Error bounds on the dipole moment μ_z of FCBr

FCBr lies in the yz plane, with z pointing from C to Br and F on the +y side. It has F–C = 1.28 Å, C–Br = 1.95 Å and ∠FCBr = 107°. Ĥ is the Coulomb Hamiltonian of 14 electrons (36 more are frozen) in 10 orbitals: 15a′² 16a′² 5a″² 17a′² 18a′² 6a″² 19a′² of Hartree–Fock (RHF) in cc-pVDZ, and the 3 virtual combinations closest to the STO-3G space. Its rounded integrals define a finite-basis problem, not the continuum one. Energies are in mEh, with totals counted from E(RHF) = −2709.590 Eh. The Fock levels are 15a′ −924 (62% on F), 16a′ −786 (85% on F), 5a″ −763 (89% on F), 17a′ −655 (51% on C), 18a′ −451 (77% on Br), 6a″ −448 (94% on Br), 19a′ −408 (54% on Br), 7a″ 116 (85% on C), 20a′ 242 (58% on C) and 21a′ 540 (68% on C). Percentages are uncertified weights of orbitals on atoms and, below, of vectors in excitations i → a of the RHF determinant (only the largest are listed).

ψ is the lowest of 2528 ¹A′ states (in Cs), and A is the dipole moment μ_z, Σqz over all charges q, about the centre of nuclear charge (in D). Operators are projected on these states. Enclose ⟨A⟩ in ψ from the means E, a and standard deviations σ, Δ of Ĥ, A in trial states φ: configuration interaction truncated by excitation rank. A sharp floor under the second level may be used. Bounds are rounded outwards. Widths are taken from the printed bounds; other table entries, intermediate steps and diagnostics use unrounded values.

As an exception, ratios quoted in the text come from the printed numbers. Bounds on sin θ are rounded up, and the worst-case cos θ down.

The one-electron matrix of A has the rounded eigenvalues −4.37, −3.11, −2.97, 2.96, 6.15, 6.21, 7.57, 7.94, 8.01, 8.4, and the frozen electrons add −43.71. Filling the unrounded ones from either end with 7 pairs gives A₋ = −18.9 ≤ A ≤ A₊ = 50.8. Shell by shell, RHF gives −43.705 (frozen electrons) + 2×5.675 (15a′) + 2×7.198 (16a′) + 2×7.812 (5a″) + 2×2.569 (17a′) − 2×0.814 (18a′) − 2×2.398 (6a″) + 2×1.735 (19a′) ≈ −0.15. The determinant's Δ² = 2×2.96² (19a′ → 20a′) + 2×2.30² (18a′ → 20a′) + 2×2.13² (6a″ → 7a″) + 2×1.78² (17a′ → 20a′) + 2×0.979² (19a′ → 21a′) + 2×0.576² (17a′ → 21a′) + … ≈ 6.91², and its σ² = 314² is 13% 15a′ 5a″ → 7a″ 21a′, 8.4% 15a′² → 21a′² and 8.2% 5a″ 17a′ → 7a″ 21a′. The second ¹A′ level (72% 6a″ → 7a″), rounded down, is β = 173. A verified Cholesky factorization of Ĥ − β plus a rank-one term proves that only ψ lies below it (this step needs the whole matrix, and is not timed below).

Write ψ = φ cos θ + χ sin θ, with χ ⊥ φ. Any admixture of levels above β adds to the spread of φ's energy, so (Temple, Eckart) tan θ ≤ σ/(β − E), which for CISD is 117.8/(173 + 65.9): at worst, sin θ = 0.443 and cos θ = 0.8965. If B ⪰ 0 has mean b in φ, Cauchy–Schwarz gives ⟨B⟩ ≥ ⟨ψ|B|φ⟩²/b ≥ (b cos θ − Δ sin θ)²/b for a positive bracket (Weinhold). Here a = 0.10 and Δ = 6.249. For B = A + 18.9 the bracket is 19.00×0.8965 − 6.249×0.443 = 14.27, so ⟨A⟩ ≥ −18.9 + 14.27²/19.00 ≈ −8.2. For B = 50.8 − A the bracket is 50.70×0.8965 − 6.249×0.443 = 42.68, so ⟨A⟩ ≤ 50.8 − 42.68²/50.70 ≈ 14.9.

The same steps for each trial state, with the milliseconds taken to find it, give:
φ | dimension | ms | E | σ | a | Δ | sin θ ≤ | lower | upper
RHF | 1 | <0.1 | 0.0 | 314 | −0.15 | 6.91 | 0.876 | −18.5 | 44.1
CISD | 136 | 1 | −65.9 | 118 | 0.10 | 6.25 | 0.443 | −8.2 | 14.9
CISDT | 604 | 27 | −69.6 | 66.0 | 0.03 | 6.12 | 0.263 | −4.3 | 6.6
CISDTQ | 1528 | 430 | −71.2 | 20.6 | 0.05 | 6.08 | 0.0840 | −1.1 | 1.5
CISDTQ5 | 2268 | 2000 | −71.3 | 4.25 | 0.05 | 6.08 | 0.0174 | −0.17 | 0.28

Every interval contains the RHF value, −0.1501, so the direction of the correlation shift is not decided. The sign of ⟨A⟩ is left open. The width at CISDTQ5 is 2.3 times 0.197, the distance from RHF's −0.150 to the uncertified true 0.047.

Diagonalization (uncertified) gives E₀ = −71.26 and ⟨A⟩ = 0.047, and locates the slack. For some of the trial states, the table compares the bound on sin θ that an exact E₀ would allow with the true value, and then shows what the error χ is made of and how much it changes ⟨A⟩:
φ | E − E₀ | Eckart's √((E − E₀)/(β − E₀)) | true sin θ | χ | unsigned cosine of χ and (A − a)φ | linear term, sin 2θ ⟨χ, Aφ⟩ | ⟨A⟩ − a
CISD | 5.3 | 0.15 | 0.056 | 59% triples | 0.080 | −0.056 | −0.049
CISDT | 1.7 | 0.083 | 0.028 | 85% quadruples | 0.050 | 0.017 | 0.018
CISDTQ | 0.10 | 0.021 | 0.0053 | 89% 5-fold excitations | 0.017 | −0.0011 | −0.00097
CISDTQ5 | 0.0041 | 0.0041 | 0.00099 | 97% 6-fold excitations | 0.0041 | 5.0×10⁻⁵ | 5.4×10⁻⁵

At CISDT, the bound on sin θ is 9.4 times the truth: it allows for an error only 244 above E₀, while the root-mean-square excitation is 2370. For CISDT, (A − a)φ is 92% singles and χ mainly quadruples, and taking the two as parallel overstates the linear term 20-fold.

With CISDTQ5's sin θ ≤ 0.0174, other observables are bounded too:
observable | range | RHF | a | Δ | lower | upper
number of promoted electrons, the total occupation of the orbitals that RHF leaves empty | [0, 6] | 0 | 0.134 | 0.504 | 0.116 | 0.154
electric field gradient at Br, Σq(3x² − r²)/r⁵ over all other charges q, about that nucleus (in a.u.) | [−18.8, 22.4] | −1.32 | −0.81 | 6.36 | −1.04 | −0.58

Varying ∠FCBr, with new orbitals, CISDTQ5 gives:
∠FCBr | β − E | σ | sin θ ≤ | range | a | Δ | lower | upper
90° | 233 | 4.19 | 0.0181 | [−13.4, 49.6] | −0.15 | 5.83 | −0.36 | 0.09
107° | 244 | 4.25 | 0.0174 | [−18.9, 50.8] | 0.05 | 6.08 | −0.17 | 0.28
120° | 243 | 4.47 | 0.0184 | [−24.5, 51.7] | 0.09 | 6.33 | −0.16 | 0.35
140° | 204 | 5.05 | 0.0248 | [−33.5, 52.8] | −0.01 | 6.72 | −0.37 | 0.36
160° | 111 | 6.05 | 0.0544 | [−39.7, 53.3] | −0.3 | 6.92 | −1.2 | 0.7